Closing an energy window from both sides: 10 electrons in 8 orbitals of the triplet [N]NS with its N1–N2 bond stretched to 2.20 Å

The triplet H₂N₂S (SMILES [N]NS, with its heavy atoms numbered from the left), with its N1–N2 bond stretched from 1.24 to 2.20 Å. Bond lengths in Å: N2–H4 1.04. We keep 10 electrons in 8 atom-centred combinations of ROHF/cc-pVDZ orbitals of the triplet, and freeze the other 22. They are 1 = s(N1), 2 = sp(N2→H4), 3 = s(H4), 4 = sp(N2), 5 = p(N1→N2), 6 = p(N2→N1), 7 = p(N1), 8 = p′(N1).

H = Σ h_pq E_pq + ½ Σ (pq|rs)(E_pq E_rs − δ_qr E_ps), where E_pq = a_p†a_q + b_p†b_q, and a and b annihilate up and down electrons. Our bounds are for this finite model, defined by these rounded integrals, with h_pq = h_qp, (pq|rs) = (qp|rs) = (rs|pq) and all others zero. Repulsion integrals under 6 were replaced by their mean field. All energies are in millihartree.
h11 = −4530, h22 = −4317, h33 = −2985, h44 = −4160, h55 = −4178, h66 = −4093, h77 = −4098, h88 = −4104, h12 = 6, h13 = −17, h14 = −17, h15 = −260, h16 = −12, h17 = 5, h18 = −29, h23 = −414, h24 = −206, h25 = −7, h26 = −71, h27 = 12, h28 = 4, h34 = −170, h35 = −18, h36 = −41, h37 = −2, h38 = −6, h45 = −11, h46 = −195, h48 = −14, h56 = −1, h57 = 1, h58 = −13, h67 = −1, h68 = −7
(11|11) = 701, (11|22) = 219, (11|33) = 176, (11|44) = 229, (11|55) = 651, (11|66) = 252, (11|77) = 678, (11|88) = 679, (22|22) = 949, (22|33) = 527, (22|44) = 633, (22|55) = 255, (22|66) = 684, (22|77) = 224, (22|88) = 223, (33|33) = 779, (33|44) = 364, (33|55) = 196, (33|66) = 389, (33|77) = 180, (33|88) = 179, (44|44) = 782, (44|55) = 264, (44|66) = 619, (44|77) = 233, (44|88) = 235, (55|55) = 688, (55|66) = 299, (55|77) = 627, (55|88) = 628, (66|66) = 704, (66|77) = 257, (66|88) = 258, (77|77) = 716, (77|88) = 645, (88|88) = 719
(15|15) = 125, (17|17) = 138, (18|18) = 138, (23|23) = 18, (24|24) = 47, (26|26) = 69, (34|34) = 11, (36|36) = 7, (46|46) = 75, (56|56) = 7, (57|57) = 37, (58|58) = 37, (78|78) = 36
(11|15) = −25, (11|26) = 11, (11|34) = 6, (11|36) = 9, (11|45) = −9, (11|46) = 27, (11|48) = −6, (11|56) = −15, (22|15) = 36, (22|16) = −11, (22|23) = 8, (22|24) = 46, (22|27) = 6, (22|46) = −15, (22|56) = −20, (33|15) = 22, (33|17) = −7, (33|23) = 33, (33|24) = 29, (33|26) = −8, (33|34) = −40, (33|35) = −8, (33|36) = −22, (33|46) = −19, (44|15) = 37, (44|16) = −8, (44|18) = 14, (44|23) = −23, (44|24) = 6, (44|26) = −35, (44|34) = 36, (44|36) = 12, (44|56) = −15, (44|58) = 8, (55|15) = 38, (55|26) = 15, (55|34) = 7, (55|36) = 11, (55|45) = −7, (55|46) = 34, (55|56) = −10, (66|15) = 47, (66|16) = −9, (66|23) = −11, (66|24) = 11, (66|26) = 17, (66|34) = 19, (66|36) = 14, (66|46) = 37, (66|56) = −10, (77|15) = 10, (77|26) = 11, (77|34) = 6, (77|36) = 9, (77|45) = −8, (77|46) = 27, (77|56) = −12, (88|15) = 9, (88|26) = 11, (88|34) = 6, (88|36) = 9, (88|45) = −8, (88|46) = 28, (88|48) = −6, (88|56) = −13
(15|16) = −6, (15|46) = 9, (15|56) = 7, (17|57) = 14, (18|58) = 13, (23|46) = −6, (24|26) = −8, (24|34) = −9, (24|36) = −6, (24|46) = −19, (26|46) = 30, (34|46) = 6, (36|46) = 9

We want a narrow window on the energy E of the lowest triplet. Is the lower bound or the trial state more at fault? The variational 2-RDM (two-electron reduced density matrix) lower bound, or bootstrap, is a semidefinite program. Its unknowns are the one- and two-body moments (expectation values), and it minimizes ⟨H⟩ under conditions that the true state meets. The moments that it finds, the minimizer, need not be those of any state. They can be taken real, and averaged over spin rotations. For an open shell, averaging over rotations makes the program smaller but the bound weaker. We start with the sum rules ⟨N⟩ = 10, ⟨E_pq N⟩ = 10⟨E_pq⟩ and ⟨S²⟩ = 2, and with ⟨O†O⟩ ≥ 0 for every O that removes two electrons (the P condition), adds two (Q) or moves one (G). At each step we try further conditions, going on to larger ones, up to a limit, if none gains much. We shortlist them by their results, and from that list keep the cheapest that gains at least nine tenths as much as the best. We then try some larger trial states, and take the smallest that would gain more than that condition did. As if full CI were out of reach, we allow at most 1285 coefficients.

For orbital 1, say, n1 = E11, m1 = 2 − n1, q1 = n1 − 1, S1 is its spin, and z1 and s1 project on zero and single occupation. A configuration lists the number of electrons in each orbital. The upper bound comes from a cheap configuration-interaction (CI) trial state, here CI with a fixed number of electrons in each group of orbitals (3 in {1,7}, 2 in {2,3}, 3 in {4,8}, 2 in {5,6}), at −24685.661. Its main configurations, with their weights rounded down, are 21121111 46.9%, 22021111 28.1%, 20221111 9.0%, 21120211 5.0%, 21122011 3.2%, 22022011 2.8%. We pair the orbitals whose charges are most anticorrelated in the minimizer, and later add configurations in order of their gains in perturbation theory. Numbers are computed in floating point unless they are called proved. Proved bounds are rounded outwards. Unproved energies and gains can be off by 1 in their last digit, as we round them so that they add up. Working uses the printed numbers, an expectation value given without working uses the unrounded moments, and a 0 may be a small number rounded.

Step 1. P, Q and G give −24714.638, which leaves a gap of 28.977. We show a few of the moments, rounded, in units of 10⁻⁴. We mostly pick ones that differ a lot from the trial state's, or that a test below depends on.
moment | meaning | trial state | minimizer
m4 | holes in sp(N2) | 44 | 379
q6 | excess electrons in p(N2→N1) | 242 | 482
S2·S5 | spin correlation of sp(N2→H4) and p(N1→N2) | −214 | −374
S5·S6 | spin correlation of p(N1→N2) and p(N2→N1) | −5355 | −5775
S5·S7 | spin correlation of p(N1→N2) and p(N1) | 1656 | 1913
E62 | an electron from sp(N2→H4) to p(N2→N1) | 0 | 292
E64 | an electron from sp(N2) to p(N2→N1) | 0 | 1046
Against the trial state, the minimizer changes the terms of H that move no electrons by −0.89. Among the others, it saves most on moving an electron from sp(N2) to p(N2→N1) (−9.45), then an electron from sp(N2→H4) to p(N2→N1) (−5.22), then an electron from sp(N2) to sp(N2→H4) (−5.07).

Erdahl's T1 condition is ⟨O†O + OO†⟩ ≥ 0 for any sum O of products of three annihilators. The three-body terms cancel. T2 is like T1, but for products of a creator followed by two annihilators. The negative eigenvalues of the whole T1 matrix, over spin orbitals, add up to −3422 in those units, with most weight on products of the orbitals 567 (19%), 568 (18%), 235 (4%) and 236 (4%). Those of T2 add up to −17234, led by 5†56 (6%), 6†56 (5%), 5†57 (5%) and 5†58 (5%).

To find the numbered tests, we scan thousands of simple inequalities at the minimizer, and pick a few that it breaks, favouring short ones with a large estimated gain.

(1) W = 3 S5·S6 − 5 S5·S7 vanishes unless p(N1→N2) has an unpaired electron. If only orbital 6 has one too, W ≥ −9/4, and if only 7 has, W ≥ −5/4. If both have, W is −½ in the quartet and −3 or 4 in the doublets. So W ≥ −3 s5.
⟨3 s5 + 3 S5·S6 − 5 S5·S7⟩ = 3(8507) + 3(−5775) − 5(1913) = −1369, which is impossible. The trial state gives 970. Mixing in 1369/2339 ≈ 59% of the trial state would repair it, so alone it can close at most that much of the gap.

(2) This tests the spins and occupations of p(N1→N2), p(N2→N1) and p(N1) with the T2 operators u = E75a6 and v = E76a5, writing (u,v) for ⟨u†v + vu†⟩.
(u,u) = ⟨½ + ½ q5q6 − ½ q5q7 − ½ q6q7 − 2 S5·S7⟩ = 5000 + ½(−1403) − ½(−3) − ½(17) − 2(1913) = 465.5
(v,v) = ⟨½ + ½ q5q6 − ½ q5q7 − ½ q6q7 − 2 S6·S7⟩ = 5000 + ½(−1403) − ½(−3) − ½(17) − 2(−2089) = 8469.5
(u,v) = ⟨−¼ − ¼ q5q6 + ¼ q5q7 + ¼ q6q7 − S5·S6 + S5·S7 + S6·S7⟩ = −2500 − ¼(−1403) + ¼(−3) + ¼(17) − (−5775) + 1913 + (−2089) ≈ 3453
For O = 4u − v, (O,O) = 16(465.5) + 8469.5 − 8(3453) = −11706.5, which is impossible. The trial state gives 854.

Braces limit O to some orbitals. Three sets in braces give the orbitals for each of O's three factors. Doublet or quartet limits O to that spin. We can ask that a few orbitals have a positive reduced density matrix, with only the electron numbers and spins that the other orbitals can complete. Its higher moments are new unknowns, shared with any other condition on those orbitals.
A condition's cost is its number of Lagrange multipliers: one for an equation or inequality, and r(r + 1)/2 for each spin block with r rows, which makes 6304 for P, Q and G. Its least eigenvalue is that of its matrix at the current minimizer, in the moments' units, with a row for each distinct product of operators. Its gain is the rise in the bound when we add it and solve again. A density matrix has a row for each allowed state. Higher moments are chosen to make the least eigenvalue as large as possible, even where kept conditions share them.
To search for good orbitals for a type of condition, we estimate the gains of many choices, solve with up to three of the most promising, and list the best. Other candidates may just take the orbitals of a numbered test. In all we solve with 10 conditions, and list 6.
condition | cost | least eigenvalue | gain
(1) alone | 1 | – | 0.793
density matrix of {5,6,7} | 104 | −37 | 1.975
T2 on {5,6,7} | 423 | −475 | 1.697
T1 on {4,5,6,7,8} | 875 | −329 | 3.388
quartet T2 on {3,5,6,7,8} | 1275 | −223 | 1.088
T1 on {4,6}{2,3,5}{3,4,5,7,8} | 1456 | −310 | 4.044
We keep T1 on {4,6}{2,3,5}{3,4,5,7,8}, and the gap falls to 24.933.

We can also lower the upper bound. The trial state has 100 coefficients, one for each spin-adapted configuration, and we try some with more.
trial state | coefficients | fall in energy
the same CI with 22121011, 21111211 and 01122211 added | 115 | 2.940
CI with at most two singly occupied orbitals | 420 | −589.158
CISD (up to two electrons moved from 21121111) | 882 | 14.692
multireference CISD (up to two electrons moved from 21121111, 22021111 or 20221111) | 990 | 16.555
We move to CISD (up to two electrons moved from 21121111), at −24700.353, and the gap falls to 10.241.

Step 2.
moment | meaning | trial state | minimizer
z1 | s(N1) empty | 2 | 33
S1·S7 | spin correlation of s(N1) and p(N1) | 6 | 21
S3·S6 | spin correlation of s(H4) and p(N2→N1) | −254 | −426
S4·S7 | spin correlation of sp(N2) and p(N1) | −79 | 7
E65 | an electron from p(N1→N2) to p(N2→N1) | 6119 | 6348

The negative eigenvalues of T1 add up to −2338, led by 567 (7%), 568 (5%), 688 (5%) and 237 (5%). Those of T2 add up to −10679, led by 6†56 (3%), 6†23 (2%), 7†56 (2%) and 8†56 (2%).

(3) The spin of p(N1) can couple to s(N1) only while that holds one electron, and S1·S7 is −¾ in a singlet and ¼ in a triplet. So S1·S7 ≤ ¼ s1.
⟨¼ s1 − S1·S7⟩ = ¼(48) − 21 = −9, which is impossible. The trial state gives 3.9. So alone it can close at most 9/12.9 ≈ 70% of the gap.

We solve with 23 conditions, and list 9. From a long list like this one we also drop some at random, but never the best of all.
condition | cost | least eigenvalue | gain
(3) alone | 1 | – | 0.048
(3) for every choice of orbitals | 56 | – | 0.121
T1 on {4,5,6,7,8} | 875 | −113 | 0.266
density matrix of {2,3,4,6} | 879 | −0.63 | 1.476
quartet T2 on {2,3,4,5,6} | 1275 | −42 | 0.685
T1 on {2,3,6}{2,3,5,8}{2,3,5,7,8} | 1675 | −55 | 0.447
T1 on {1,2,3,4,5,6,8} | 6958 | −120 | 2.278
T2 on {2,3,5,6,7,8}†{2,3,5,6}{2,5,6,8} | 11421 | −139 | 1.443
all of T1 | 15792 | −152 | 3.476
We keep all of T1, and the gap falls to 6.765.

trial state | coefficients | fall in energy
the same CI with 02022211, 00222211 and 22002211 added | 885 | 1.014
the same CI with 02022211, 00222211, 22002211, 22010212, 22200211, 20210212, 20202211 and 22012012 added | 890 | 1.869
multireference CISD (up to two electrons moved from 21121111 or 22021111) | 936 | 1.134
CI with at most four singly occupied orbitals | 1260 | −141.200
The condition gained more, so the trial state stays.

Step 3.
moment | meaning | trial state | minimizer
S2·S5 | spin correlation of sp(N2→H4) and p(N1→N2) | −213 | −324
S3·S6 | spin correlation of s(H4) and p(N2→N1) | −254 | −384
S4·S7 | spin correlation of sp(N2) and p(N1) | −79 | −10
E65 | an electron from p(N1→N2) to p(N2→N1) | 6119 | 6290
E51² | a pair from s(N1) to p(N1→N2) | −60 | −292
Against the trial state, the minimizer changes the terms of H that move no electrons by +6.81. Among the others, it saves most on moving an electron from p(N1→N2) to p(N2→N1) (−4.15), then a pair from s(N1) to p(N1→N2) (−2.89), then an electron from sp(N2) to p′(N1) (−2.35).

The whole T1 matrix has hardly any negative part. The negative eigenvalues of T2 add up to −2855, led by 1†46 (3%), 1†14 (2%), 1†45 (2%) and 1†16 (2%).

T2′ extends T2 by letting each of its two squares add its own single annihilators, on any of the same orbitals, to O.
We solve with 6 conditions, and list 5.
condition | cost | least eigenvalue | gain
density matrix of {2,3,4,6} | 879 | −0.29 | 0.714
density matrices of {1,5,6,7} and {2,3,4,6} | 1758 | −0.35 | 1.165
T1 on {1,2,3,4,5,6,8} | 6958 | 0.11 | 0.000
quartet T2 on {1,2,3,4,5,6,8} | 10878 | −17 | 0.766
T2′ on {1,2,3,4,5,6} | 30201 | −41 | 1.568
The last addition has cut the gain of T1 on {1,2,3,4,5,6,8} from 2.278 to 0.000. We keep T2′ on {1,2,3,4,5,6}, and the gap falls to 5.197.

trial state | coefficients | fall in energy
the same CI with 02022211, 00222211 and 22002211 added | 885 | 1.014
the same CI with 02022211, 00222211, 22002211, 22010212, 22200211, 20210212, 20202211 and 22012012 added | 890 | 1.869
multireference CISD (up to two electrons moved from 21121111 or 22021111) | 936 | 1.134
multireference CISD (up to two electrons moved from 21121111, 22021111 or 20221111) | 990 | 1.863
We move to the same CI with 02022211, 00222211, 22002211, 22010212, 22200211, 20210212, 20202211 and 22012012 added, at −24702.222, and the gap falls to 3.328.

Step 4.
moment | meaning | trial state | minimizer
m4 | holes in sp(N2) | 292 | 363
z1 | s(N1) empty | 8 | 20
S1·S8 | spin correlation of s(N1) and p′(N1) | 6 | 15
S4·S7 | spin correlation of sp(N2) and p(N1) | −70 | −31
E65 | an electron from p(N1→N2) to p(N2→N1) | 6216 | 6271

The whole T1 matrix has hardly any negative part. The negative eigenvalues of T2 add up to −1006, led by 6†66 (4%), 4†45 (3%), 4†46 (3%) and 1†16 (2%).

(4) The spin of p′(N1) can couple to s(N1) only while that holds one electron. So S1·S8 ≤ ¼ s1.
⟨¼ s1 − S1·S8⟩ = ¼(48) − 15 = −3, which is impossible. The trial state gives 3.8.

We solve with 7 conditions, and list 6.
condition | cost | least eigenvalue | gain
density matrix of {1,8} | 15 | −1.6 | 0.014
(4) for every choice of orbitals | 56 | – | 0.051
density matrix of {1,5,6,7} | 879 | −0.29 | 0.245
density matrices of {1,5,6,7} and {2,3,4,6} | 1758 | −0.29 | 0.263
quartet T2 on {1,2,4,5,6,7,8} | 10878 | −7.5 | 0.154
doublet T2 on {1,2,4,5,6,7,8}†{1,4,5,6}{1,2,6,7,8} | 31878 | −23 | 0.554
We keep doublet T2 on {1,2,4,5,6,7,8}†{1,4,5,6}{1,2,6,7,8}, and the gap falls to 2.774.

trial state | coefficients | fall in energy
the same CI with 22202011, 01112212 and 20212012 added | 895 | 0.056
the same CI with 22202011, 01112212, 20212012, 02012212, 22001212, 12012112, 12202111 and 12012211 added | 906 | 0.099
The condition gained more, so the trial state stays.

We stop here, at our limit of four steps.

These four additions cost 79327. Leaving out each addition in turn would lose 0.000, 1.114, 1.148 and 0.554. So T1 on {4,6}{2,3,5}{3,4,5,7,8} could now be dropped. For comparison, with the last trial state, P, Q and G would leave 4.896 with all of T1 at a cost of 15792, or 0.603 with all of T2′ at a cost of 164856.

For the member of the multiplet with Sz = S, which S₊ annihilates, instead of the average over rotations, P, Q and G alone would cost 18200 and leave an energy gap of 4.365.

For the conditions that we kept, the Lagrange multipliers write H as a constant plus terms with nonnegative expectation values (a sum-of-squares certificate, too long to print). Rounding them and the trial state, checking in exact arithmetic and rounding the result outwards proves −24704.997 ≤ E ≤ −24702.221.
Evaluating the certificate in the trial state shows where the remaining gap is, rounded so as to add up: 0.390 in Q, 0.623 in G, 0.674 in all of T1, 0.564 in T2′ on {1,2,3,4,5,6} and 0.523 in doublet T2 on {1,2,4,5,6,7,8}†{1,4,5,6}{1,2,6,7,8}. The other conditions have under 0.001 each. Full CI, which is affordable here, gives −24702.397, so 0.175 of the gap is the trial state's own error.